Sharing the kinetic energy among the terms of the potential 10√r + 10r² + 2r⁴ + r⁶ in two dimensions

In the continuum in two dimensions, H = −∇² + V(r) (ħ = 1, mass ½), with V(r) = 10√r + 10r² + 2r⁴ + r⁶. Bound the lowest level E for |m| = 1, |m| = 2 and |m| = 4 by splitting H into four one-term problems. Errors, in brackets, are relative to the kinetic energy.

Bounds are rounded outwards (lower ones down, upper ones up), and the scaled levels ε are rounded down. Errors come from the printed numbers.

Give each term a share x of T = −∇². The lowest level of a sum is at least the sum of the lowest levels, which by scaling are 10^(4/5) x^(1/5) ε for 10√r, √10 √x ε for 10r², 2^(1/3) x^(2/3) ε for 2r⁴ and x^(3/4) ε for r⁶. Each ε is the level for coefficients of unit size. It depends on λ, where the centrifugal term is (λ² − ¼)/r². For r², ε = 2 + 2λ. Validated node counts bound ε from below in the other cases. The best shares make ⟨T⟩ equal in the pieces' own ground states. Next, λ²/r² can have its own shares y, so that a piece's kinetic part is proportional to x(−d²/dr² − 1/(4r²)) + yλ²/r², and its own λ is λ√(y/x). The best y make the pieces agree on ⟨1/r²⟩ too. Moments are uncertified, as is a piece's slack, which is its energy in the true state minus its lowest level. Errors are measured from the middle of the true level's interval.

For |m| = 1, λ = 1, and the true level has 22.06168 < E < 22.06169, ⟨T⟩ ≈ 8.68 and ⟨1/r²⟩ ≈ 4.33. With ε = 2.08626, 4, 5.39422 and 6.29849, equal shares give 9.976 + 6.325 + 2.697 + 2.227, or E ≥ 21.22 (9.7%), and ⟨T⟩ ≈ 7.98, 12.6, 7.19 and 6.68. Shares 0.227, 0.5379, 0.145 and 0.0901 give 9.78529 + 9.27707 + 1.87579 + 1.03581, or E ≥ 21.973 (1.0%), with ⟨T⟩ ≈ 8.62, 8.62, 8.62 and 8.62, and ⟨1/r²⟩ ≈ 4.77, 4.31, 3.97 and 3.77. With both kinds of share:
term | x | y | own λ | ε | level | ⟨1/r²⟩ | share of slack
10√r | 0.18 | 0.273 | 1.2315 | 2.18933 | 9.8032 | 4.34 | 40%
10r² | 0.53 | 0.5324 | 1.0023 | 4.00452 | 9.2191 | 4.33 | 7%
2r⁴ | 0.17 | 0.123 | 0.85061 | 4.90448 | 1.8963 | 4.33 | 14%
r⁶ | 0.12 | 0.0716 | 0.77244 | 5.37959 | 1.0968 | 4.33 | 39%
This sums to E ≥ 22.015 (0.54%), so y removes 47% of the error. The radial function r exp(−½(r/b)²) has ⟨H⟩ ≈ 2/b² + 11.33003√b + 20b² + 12b⁴ + 24b⁶. At b = 0.479 that is 8.71684 + 7.84149 + 4.58882 + 0.63172 + 0.28988, so E ≤ 22.0688 (0.082%).

For |m| = 2, λ = 2, and the true level has 30.73637 < E < 30.73638, ⟨T⟩ ≈ 13.3 and ⟨1/r²⟩ ≈ 2.19. With ε = 2.48857, 6, 8.92808 and 10.8219, equal shares give 11.90 + 9.49 + 4.46 + 3.83, or E ≥ 29.6 (8.5%), and ⟨T⟩ ≈ 9.52, 19.0, 11.9 and 11.5. Shares 0.165, 0.513, 0.181 and 0.141 give 10.9508 + 13.5897 + 3.5993 + 2.4901, or E ≥ 30.62 (0.88%), with ⟨T⟩ ≈ 13.3, 13.2, 13.3 and 13.2, and ⟨1/r²⟩ ≈ 2.37, 2.21, 2.08 and 2.00. With both kinds of share:
term | x | y | own λ | ε | level | ⟨1/r²⟩
10√r | 0.11 | 0.193 | 2.6492 | 2.70498 | 10.9760 | 2.18
10r² | 0.49 | 0.523 | 2.0662 | 6.13249 | 13.5748 | 2.19
2r⁴ | 0.21 | 0.164 | 1.7674 | 8.06932 | 3.5919 | 2.19
r⁶ | 0.19 | 0.12 | 1.5894 | 8.87354 | 2.5537 | 2.19
This sums to E ≥ 30.696 (0.30%), so y removes 65% of the error. The radial function r² exp(−½(r/b)^2.1) has ⟨H⟩ ≈ 3.338697/b² + 12.428074√b + 26.9747b² + 19.1741b⁴ + 42.1879b⁶. At b = 0.5 that is 13.35479 + 8.78798 + 6.74368 + 1.19838 + 0.65919, so E ≤ 30.7441 (0.058%).

For |m| = 4, λ = 4, and the true level has 48.7533 < E < 48.7534, ⟨T⟩ ≈ 23.8 and ⟨1/r²⟩ ≈ 1.16. With ε = 3.08742, 10, 17.0776 and 21.9019, equal shares give 14.76 + 15.81 + 8.54 + 7.74, or E ≥ 46.8 (8.2%), and ⟨T⟩ ≈ 11.8, 31.6, 22.8 and 23.2. Shares 0.105, 0.444, 0.221 and 0.23 give 12.412 + 21.071 + 7.865 + 7.274, or E ≥ 48.62 (0.56%), with ⟨T⟩ ≈ 23.6, 23.7, 23.7 and 23.7, and ⟨1/r²⟩ ≈ 1.23, 1.19, 1.14 and 1.11. With both kinds of share:
term | x | y | own λ | ε | level | ⟨1/r²⟩
10√r | 0.061 | 0.117 | 5.5397 | 3.45111 | 12.4459 | 1.16
10r² | 0.379 | 0.46 | 4.4068 | 10.8135 | 21.0516 | 1.17
2r⁴ | 0.25 | 0.212 | 3.6835 | 15.7055 | 7.8528 | 1.16
r⁶ | 0.31 | 0.211 | 3.3000 | 17.7441 | 7.3718 | 1.16
This sums to E ≥ 48.722 (0.13%), so y removes 76% of the error. The radial function r⁴ exp(−½(r/b)^2.2) has ⟨H⟩ ≈ 6.37792/b² + 13.8326√b + 39.2618b² + 36.4396b⁴ + 97.3702b⁶. At b = 0.517 that is 23.8615 + 9.9460 + 10.4942 + 2.6034 + 1.8594, so E ≤ 48.765 (0.049%).